Frustrated array of π junctions on the body-centred tetragonal lattice: moment bootstrap

On the infinite body-centred tetragonal lattice (square layers, each site above the centre of a square), each site has a phase θ and an integer charge n = −i∂/∂θ. A site has 4 in-plane bonds and 8 interlayer bonds. With θ_ij = θ_i − θ_j,
H = ½ Σ n_i² + (1/3) Σ_in-plane cos θ_ij + Σ_interlayer cos θ_ij.
Bound the ground-state energy per site, e.

Bounds and proved ranges are rounded outwards (lower ends down, upper ends up). Gaps come from the rounded bounds.

A first lower bound is an uncertainty relation. Let C + iS = −(1/3) Σ_in-plane exp i(θ − θ_j) − Σ_interlayer exp i(θ − θ_j) around a site, so that C² + S² ≤ 784/9. For A = n − i(0.2)S, A†A ≥ 0 reads n² ≥ 0.2C − 0.04S². A site's energy is at least ½n² − ½C ≥ 0.02C² − 0.4C − 392/225, so e ≥ −842/225.

Trial states give the upper bounds −2.106 from a mean-field product with |⟨exp iθ⟩| = 0.90; −2.110 from a product of clusters of 3 and 1 sites.

The bootstrap works with the moments of a large periodic lattice's ground state, which stays a ground state when averaged over the space group, complex conjugation, the global phase and (θ, n) → (−θ, −n). Let 1 be a neighbour of site 0 across an in-plane bond and 2 be a neighbour across an interlayer bond, with a prime for another such neighbour, and average over the choices. Products are Weyl-ordered. Then
e = ½⟨n²⟩ + (2/3)⟨cos(θ₀ − θ₁)⟩ + 4⟨cos(θ₀ − θ₂)⟩.
Minimizing this under constraints that the ground state obeys gives a lower bound. For any operators O, the matrix ⟨O†O′⟩ is positive (positivity), and ⟨[H, O]⟩ = 0 (stationarity). As no O can lower the energy, the matrix G(O, O′) = ½⟨O†[H, O′] + O′†[H, O]⟩ is positive too (stability). For example,
⟨[H, n₀ exp i(θ₀ − θ₁)]⟩ = 1/6 + ½⟨cos(θ₁ − θ₁′)⟩ + 4⟨cos(θ₁ − θ₂)⟩ − ⟨n₀n₁ cos(θ₀ − θ₁)⟩ + ⟨n₀² cos(θ₀ − θ₁)⟩ − (1/6)⟨cos(2θ₀ − 2θ₁)⟩ − ½⟨cos(2θ₀ − θ₁ − θ₁′)⟩ − 4⟨cos(2θ₀ − θ₁ − θ₂)⟩ = 0
⟨[H, n₀ exp i(θ₀ − θ₂)]⟩ = 1/2 + (2/3)⟨cos(θ₁ − θ₂)⟩ + (7/2)⟨cos(θ₂ − θ₂′)⟩ − ⟨n₀n₂ cos(θ₀ − θ₂)⟩ + ⟨n₀² cos(θ₀ − θ₂)⟩ − ½⟨cos(2θ₀ − 2θ₂)⟩ − (2/3)⟨cos(2θ₀ − θ₁ − θ₂)⟩ − (7/2)⟨cos(2θ₀ − θ₂ − θ₂′)⟩ = 0
G(n, n) = −(2/3)⟨cos(θ₀ − θ₁)⟩ − 4⟨cos(θ₀ − θ₂)⟩
G(exp(iθ), exp(iθ)) = 1/2
G(n exp(iθ), n exp(iθ)) = 1/8 + (3/2)⟨n²⟩ − (2/3)⟨cos(θ₀ − θ₁)⟩ − 4⟨cos(θ₀ − θ₂)⟩
G(exp(iθ), n exp(iθ)) = 1/4 + ⟨n²⟩

The first rung is positivity for the operators 1, n₀, and n_j and exp ±iθ_0j for the 12 neighbours j of site 0. Later rungs add stationarity and stability, which grow with the moments in use, and these groups of operators (not counting any that the first rung has):
phases (13 operators): exp iθ within one step
doubles (24 operators): exp 2iθ_ij on bonds at site 0
kicks (74 operators): exp iθ_i times 1, n_i, n_j or exp iθ_ij on the same bonds
currents (48 operators): n_i exp ±iθ_ij there
Each dual certificate is checked in interval arithmetic. Its residual is controlled by a priori bounds from ⟨n²⟩ ≤ 9.4, which holds because e is at most the energy of n = 0.

Each row keeps the earlier constraints. Where there was a choice, the first column shows the gap that each candidate would leave, and the best was taken. Gaps to −2.110 are relative to the best trial state's gain over the state n = 0, which is 2.110.
gap if added | added | moments | largest matrix | e ≥ | gap | seconds (other candidates excluded)
– | first rung | 28 | 38 | −2.260 | 7.1% | 0.02
phases 7.1%, doubles 4.0%, kicks 3.5%, currents 3.5%, stationarity 7.1%, stability 7.1% | kicks | 101 | 74 | −2.183 | 3.5% | 0.1
phases 3.5%, doubles 3.5%, currents 3.5%, stationarity 3.4%, stability 3.4% | stability | 688 | 74 | −2.181 | 3.4% | 2
phases 3.4%, doubles 3.3%, currents 3.0%, stationarity 3.0% | currents | 688 | 86 | −2.174 | 3.0% | 3
phases 3.0%, doubles 2.9%, stationarity 2.6% | stationarity | 688 | 86 | −2.165 | 2.6% | 3
phases 2.6%, doubles 2.5% | doubles | 949 | 110 | −2.163 | 2.5% | 7
– | phases | 949 | 110 | −2.163 | 2.5% | 8
The last rung has 89 stationarity equations. Its gap is 3.1% without stability, 2.9% without stationarity, 2.8% without currents, 2.6% without doubles and still 2.5% without kicks or without phases.

Some optimal moments of the first and last rungs follow. They are uncertified, and quantities at an optimum use their unrounded values. Extremizing a moment on the last rung, with the energy held below the best trial state's, proves a range for it. A dash marks a first-rung moment that isn't in e, or a range that wasn't calculated.
moment | first rung | last rung | proved range
⟨n²⟩ | 0.93 | 1.11 | 1.04 to 1.19
⟨cos(θ₀ − θ₁)⟩ | 0.783 | 0.796 | 0.732 to 0.804
⟨cos(θ₀ − θ₂)⟩ | −0.811 | −0.812 | −0.816 to −0.780
⟨n₀n₁⟩ | – | −0.010 | –
⟨cos(2θ₀ − 2θ₁)⟩ | – | 0.401 | –
At the last optimum, G(exp(iθ), n exp(iθ))² ≤ G(exp(iθ), exp(iθ)) G(n exp(iθ), n exp(iθ)) reads 1.36² ≤ 0.500 × 4.51. In all, −2.163 ≤ e ≤ −2.110. Fitted to the last rung's moments, the operator A ≈ n₀ − 0.042i Σ_in-plane sin θ_0j + 0.37i Σ_interlayer sin θ_0j + 0.0012i Σ_in-plane sin 2θ_0j + 0.05i Σ_interlayer sin 2θ_0j has ⟨A†A⟩ = 0.0056 before rounding, against 1.1 for its first term alone, so its square is a nearly tight constraint.

With kicks, stability, currents, stationarity and doubles added, at other Josephson couplings:
factor | e ≥ | trial state's e | ⟨n²⟩
1/4 | −0.295 | −0.259 | 0.33 to 0.59
1/2 | −0.863 | −0.824 | 0.65 to 0.84
2 | −4.980 | −4.901 | 1.56 to 1.71
4 | −10.92 | −10.74 | 2.27 to 2.44